Ground-state bootstrap of an anharmonic well in a magnetic field

A spinless particle of unit mass and charge moves in ℝ³, with ħ = 1, in a uniform field B = 2 along z. H = ½(p − A)² + V, with A = ½B(−y, x, 0) and
  V = x² + 0.1x⁴ − y² + 0.25y⁴ − 0.5z² + 0.25z⁴ − 0.5xyz.
Bound the ground energy E₀ on both sides.

Bounds, including those on V and trial energies, are rounded outwards (lower ones down, upper ones up). Widths, growth factors and percentages come from the printed numbers, and keep two significant digits.

Expanded,
  H = 0.5p_x² + 0.5p_y² + 0.5p_z² − xp_y + yp_x + 0.1x⁴ + 0.25y⁴ + 0.25z⁴ − 0.5xyz + 1.5x² − 0.5y² − 0.5z².
Means are averaged over the symmetries (x, y) → (−x, −y); (y, z) → (−y, −z) with complex conjugation. The equations of motion are
  i[H, x] = p_x + y
  i[H, y] = p_y − x
  i[H, z] = p_z
  i[H, p_x] = p_y − 0.4x³ + 0.5yz − 3x
  i[H, p_y] = −p_x − y³ + 0.5xz + y
  i[H, p_z] = −z³ + 0.5xy + z
and stationarity gives
  O = xy: ⟨xp_y⟩ + ⟨yp_x⟩ − ⟨x²⟩ + ⟨y²⟩ = 0
  O = xp_x: ⟨p_x²⟩ + ⟨xp_y⟩ + ⟨yp_x⟩ − 0.4⟨x⁴⟩ + 0.5⟨xyz⟩ − 3⟨x²⟩ = 0
  O = yp_y: ⟨p_y²⟩ − ⟨xp_y⟩ − ⟨yp_x⟩ − ⟨y⁴⟩ + 0.5⟨xyz⟩ + ⟨y²⟩ = 0
  O = zp_z: ⟨p_z²⟩ − ⟨z⁴⟩ + 0.5⟨xyz⟩ + ⟨z²⟩ = 0
No operator lowers the ground energy, so ⟨O†[H, O]⟩ ≥ 0:
  O = x − iy: −⟨xp_y⟩ + ⟨yp_x⟩ + ⟨x²⟩ + ⟨y²⟩ + 1 ≥ 0
  O = p_x + ip_y: −⟨p_x²⟩ − ⟨p_y²⟩ + 0.4⟨x³p_y⟩ − ⟨y³p_x⟩ + 0.5⟨xzp_x⟩ − 0.5⟨yzp_y⟩ + 3⟨xp_y⟩ + ⟨yp_x⟩ + 0.6⟨x²⟩ + 1.5⟨y²⟩ + 1 ≥ 0
  O = p_x − ip_y: ⟨p_x²⟩ + ⟨p_y²⟩ − 0.4⟨x³p_y⟩ + ⟨y³p_x⟩ − 0.5⟨xzp_x⟩ + 0.5⟨yzp_y⟩ − 3⟨xp_y⟩ − ⟨yp_x⟩ + 0.6⟨x²⟩ + 1.5⟨y²⟩ + 1 ≥ 0
  O = p_x − ix: −⟨p_x²⟩ + ⟨xp_y⟩ − ⟨yp_x⟩ − 0.4⟨x⁴⟩ + 0.5⟨xyz⟩ − 2.4⟨x²⟩ + 2 ≥ 0
  O = p_z − iz: −⟨p_z²⟩ − ⟨z⁴⟩ + 0.5⟨xyz⟩ + 2.5⟨z²⟩ ≥ 0
Products of x and p are Weyl-ordered.

The lowest Landau level and V ≥ −1.395, which a sum of squares proves, give E₀ ≥ −0.395. With mixed moments, H equals −0.16 + Σ v†Gv, where the positive pivots of G's Gaussian elimination show that it is a sum of squares:
  v = (z², y², x², 1), G = [0.25, 0, 0, −0.37; 0, 0.25, −0.14, −0.505; 0, −0.14, 0.1, 0.27; −0.37, −0.505, 0.27, 1.63], pivots ≈ 0.25, 0.25, 0.022, 0.055
    v†Gv = 0.1x⁴ − 0.28x²y² + 0.25y⁴ + 0.25z⁴ + 0.54x² − 1.01y² − 0.74z² + 1.63
  v = (p_z, ixy, iz), G = [0.5, 0.36, −0.34; 0.36, 0.28, −0.25; −0.34, −0.25, 0.24], pivots ≈ 0.50, 0.021, 0.0075
    v†Gv = 0.5p_z² + 0.28x²y² − 0.5xyz + 0.24z² − 0.34
  v = (p_y, ip_x, iy, x), G = [0.5, −0.44, −0.47, −0.5; −0.44, 0.5, 0.5, 0.66; −0.47, 0.5, 0.51, 0.64; −0.5, 0.66, 0.64, 0.96], pivots ≈ 0.50, 0.11, 0.0020, 0.030
    v†Gv = 0.5p_x² + 0.5p_y² − xp_y + yp_x + 0.96x² + 0.51y² − 1.13
So E₀ ≥ −0.16.

By themselves, squares O†O with O above weight 2 add nothing, since their leading terms can't cancel. They count in the rows that impose both ⟨O†O⟩ ≥ 0 and ⟨O†[H, O]⟩ ≥ 0. The weights are 1 for x, y and z and 2 for each momentum. The table has the least and greatest ⟨H⟩ that the constraints allow, for all O up to a weight, from exactly checked semidefinite duals. The width between them is relative to E₀ − min V ≈ 2.35.

constraints | free moments | lower | upper | width | seconds
squares only | 21 | 0.01 | none | — | 0.02
both, weight 2 | 19 | 0.01 | 1.36 | 0.57 | 0.04
both, weight 3 | 53 | 0.882 | 1.23 | 0.15 | 0.2
both, weight 4 | 117 | 0.9557 | 1.010 | 0.023 | 3
both, weight 5 | 238 | 0.957868 | 0.9624 | 0.0019 | 65

A trial state with 24 oscillator states a mode gives E₀ ≤ 0.957915. With constraints left out at weight 4, each bound's distance from the opposite end of the best interval, [0.957868, 0.957915], grows by the factor in brackets:

restriction | lower | upper
momenta appear in no product | 0.75 (×94) | 1.35 (×7.5)
no product of two momenta | 0.946 (×5.4) | 1.035 (×1.5)
no O above weight 2 mixes variables | 0.918 (×18) | 1.11 (×2.9)
⟨O†[H, O]⟩ ≥ 0 only to weight 3, stationarity kept | 0.882 (×34) | 1.23 (×5.2)
⟨O†O⟩ only to weight 3 | 0.914 (×20) | 1.10 (×2.7)

With ⟨H⟩ at most the trial state's energy, the constraints bound other means, beside uncertified values.

mean of | certified at weight 4 | an optimum with squares only
L = xp_y − yp_x | [0.894, 0.989] | 1.64
x² + y² | [1.567, 1.641] | 2.44
x² − y² | [−1.118, −1.058] | −1.83
(x² + y²)² | [4.01, 4.27] | 5.93

The trial states (x + iy)ᵐ exp(−(x² + y²)/4v − z²/2.32) have energies
  m = 0: 0.25/v + 51567/290000 + v + 1.05v² ≤ 1.368 at v = 0.37
  m = 1: 0.5/v − 238433/290000 + 2v + 3.15v² ≤ 1.693 at v = 0.35
At B = 0, weight 4 and a trial state put the ground energy in [0.5610, 0.5623], so the diamagnetic shift is in [0.39556, 0.39692]. Keeping the zero-field state adds B²⟨x² + y²⟩/8 ≈ 0.797, which is 100% above the shift's upper bound. In other fields, at weight 4:

B | E₀ | ⟨xp_y − yp_x⟩
1 | [0.674, 0.753] | [0.29, 0.54]
3 | [1.311, 1.360] | [1.55, 2.09]
4 | [1.700, 1.756] | [2.44, 3.03]